Onsager's bound with moving nuclei: one of charge 4 and mass 1/2, with five of charge −1

In the 3D continuum and in atomic units, one particle of mass 1/2 and charge 4 and five of mass 1 and charge −1 interact by Coulomb forces alone. No exchange symmetry is imposed. Bound E, the bottom of the spectrum at zero total momentum.

Final and intermediate bounds are rounded outwards (lower ones down, upper ones up), with their coefficients rounded in the safe direction. Gaps come from the printed bounds.

1. Equal shares. Drop the repulsions, and let each particle split its kinetic energy equally among its attractive pairs. Each of the 5 pairs is a hydrogen atom, ak² − 4/r ≥ −16/(4a), where k is conjugate to r and a = 1/5 + 1/2 = 0.7. So E ≥ −80/(4·0.7) = −200/7 ≥ −28.58.

2. Tuned shares. Write the momenta as Q for the positive particle and −Q/5 + vⱼ for the negative ones, where Σ vⱼ = 0. Let S′ = Σ vⱼ². The commutators of rᵢⱼ with −vⱼ and Q are 4/5 and 1 times the canonical one. The kinetic energy is S′/2 + 1.1Q². Since 0.8·0.683 + 0.4536 = 1, k = −0.683vⱼ + 0.4536Q is conjugate to rᵢⱼ, and Σ k² ≤ 0.46649S′ + 1.0288Q². With a = 1.06, aΣ k² is at most the kinetic energy, term by term, so E ≥ −80/(4·1.06) = −1000/53 ≥ −18.87.

3. Onsager's argument. Split 1/r = w + s with s = δ/(e^(δr) − 1). At wavenumber cδ, w's Fourier transform is proportional to 1/c² − Σ 2n/(n² + c²)², which is positive (Mathieu). So Σ qᵢqⱼw ≥ 0 with i = j included, and w(0) = δ/2. The w terms of all pairs are at least −(16 + 5)δ/4. Of the s terms keep only the attractions, with the last step's a and Hulthén's ak² − 4s ≥ −(4 − aδ)²/(4a):
E ≥ −5(4 − 1.06δ)²/(4·1.06) − 21δ/4 ≥ −18.87 + 19δ/4 − 1.325δ². At δ = 1.8, E ≥ −14.62.

4. A trial state. Form an atom. In a product of e^(−ζr) about a nucleus, the recoil's cross terms vanish, and the reduced mass is 1/3. Each pair repels by 5ζ/8.
With five particles attached, the energy 15ζ²/2 − 20ζ + 25ζ/4 is −605/96 at ζ = 11/12.
So E ≤ −605/96 ≤ −6.30.

Result: −14.62 ≤ E ≤ −6.30. Relative to the trial state's total binding, 6.30, the gaps are 354% (equal shares), 200% (tuned shares) and 132% (Onsager).

Second case. One particle of mass 1 and charge 4 and five of mass 1 and charge −1 interact by Coulomb forces alone.

1. Equal shares. Each of the 5 pairs is a hydrogen atom, ak² − 4/r ≥ −16/(4a), where k is conjugate to r and a = 1/10 + 1/2 = 0.6. So E ≥ −80/(4·0.6) = −100/3 ≥ −33.34.

2. Tuned shares. The kinetic energy is S′/2 + 0.6Q². Since 0.8·0.775 + 0.38 = 1, k = −0.775vⱼ + 0.38Q is conjugate to rᵢⱼ, and Σ k² ≤ 0.60063S′ + 0.722Q². With a = 0.831, aΣ k² is at most the kinetic energy, term by term, so E ≥ −80/(4·0.831) = −20000/831 ≥ −24.07.

3. Onsager's argument. The w terms of all pairs are at least −(16 + 5)δ/4.
E ≥ −5(4 − 0.831δ)²/(4·0.831) − 21δ/4 ≥ −24.07 + 19δ/4 − 1.03875δ². At δ = 2.3, E ≥ −18.64.

4. A trial state. Form an atom. In a product of e^(−ζr) about a nucleus, the recoil's cross terms vanish, and the reduced mass is 1/2. Each pair repels by 5ζ/8.
With five particles attached, the energy 5ζ² − 20ζ + 25ζ/4 is −605/64 at ζ = 11/8.
So E ≤ −605/64 ≤ −9.45.

Result: −18.64 ≤ E ≤ −9.45. Relative to the trial state's total binding, 9.45, the gaps are 253% (equal shares), 155% (tuned shares) and 97.2% (Onsager).

Third case. One particle of mass 4 and charge 4 and five of mass 1 and charge −1 interact by Coulomb forces alone.

1. Equal shares. Each of the 5 pairs is a hydrogen atom, ak² − 4/r ≥ −16/(4a), where k is conjugate to r and a = 1/40 + 1/2 = 0.525. So E ≥ −80/(4·0.525) = −800/21 ≥ −38.10.

2. Tuned shares. The kinetic energy is S′/2 + 0.225Q². Since 0.8·0.909 + 0.2728 = 1, k = −0.909vⱼ + 0.2728Q is conjugate to rᵢⱼ, and Σ k² ≤ 0.82629S′ + 0.37210Q². With a = 0.604, aΣ k² is at most the kinetic energy, term by term, so E ≥ −80/(4·0.604) = −5000/151 ≥ −33.12.

3. Onsager's argument. The w terms of all pairs are at least −(16 + 5)δ/4.
E ≥ −5(4 − 0.604δ)²/(4·0.604) − 21δ/4 ≥ −33.12 + 19δ/4 − 0.755δ². At δ = 3.1, E ≥ −25.66.

4. A trial state. Form an atom. In a product of e^(−ζr) about a nucleus, the recoil's cross terms vanish, and the reduced mass is 0.8. Each pair repels by 5ζ/8.
With five particles attached, the energy 25ζ²/8 − 20ζ + 25ζ/4 is −121/8 at ζ = 2.2.
So E ≤ −121/8 ≤ −15.12.

Result: −25.66 ≤ E ≤ −15.12. Relative to the trial state's total binding, 15.12, the gaps are 152% (equal shares), 119% (tuned shares) and 69.7% (Onsager).

Fourth case. One particle of mass 10 and charge 4 and five of mass 1 and charge −1 interact by Coulomb forces alone.

1. Equal shares. Each of the 5 pairs is a hydrogen atom, ak² − 4/r ≥ −16/(4a), where k is conjugate to r and a = 1/100 + 1/2 = 0.51. So E ≥ −80/(4·0.51) = −2000/51 ≥ −39.22.

2. Tuned shares. The kinetic energy is S′/2 + 0.15Q². Since 0.8·0.957 + 0.2344 = 1, k = −0.957vⱼ + 0.2344Q is conjugate to rᵢⱼ, and Σ k² ≤ 0.91585S′ + 0.27472Q². With a = 0.545, aΣ k² is at most the kinetic energy, term by term, so E ≥ −80/(4·0.545) = −4000/109 ≥ −36.70.

3. Onsager's argument. The w terms of all pairs are at least −(16 + 5)δ/4.
E ≥ −5(4 − 0.545δ)²/(4·0.545) − 21δ/4 ≥ −36.70 + 19δ/4 − 0.68125δ². At δ = 3.5, E ≥ −28.43.

4. A trial state. Form an atom. In a product of e^(−ζr) about a nucleus, the recoil's cross terms vanish, and the reduced mass is 10/11. Each pair repels by 5ζ/8.
With five particles attached, the energy 11ζ²/4 − 20ζ + 25ζ/4 is −275/16 at ζ = 5/2.
So E ≤ −275/16 ≤ −17.18.

Result: −28.43 ≤ E ≤ −17.18. Relative to the trial state's total binding, 17.18, the gaps are 128% (equal shares), 114% (tuned shares) and 65.5% (Onsager).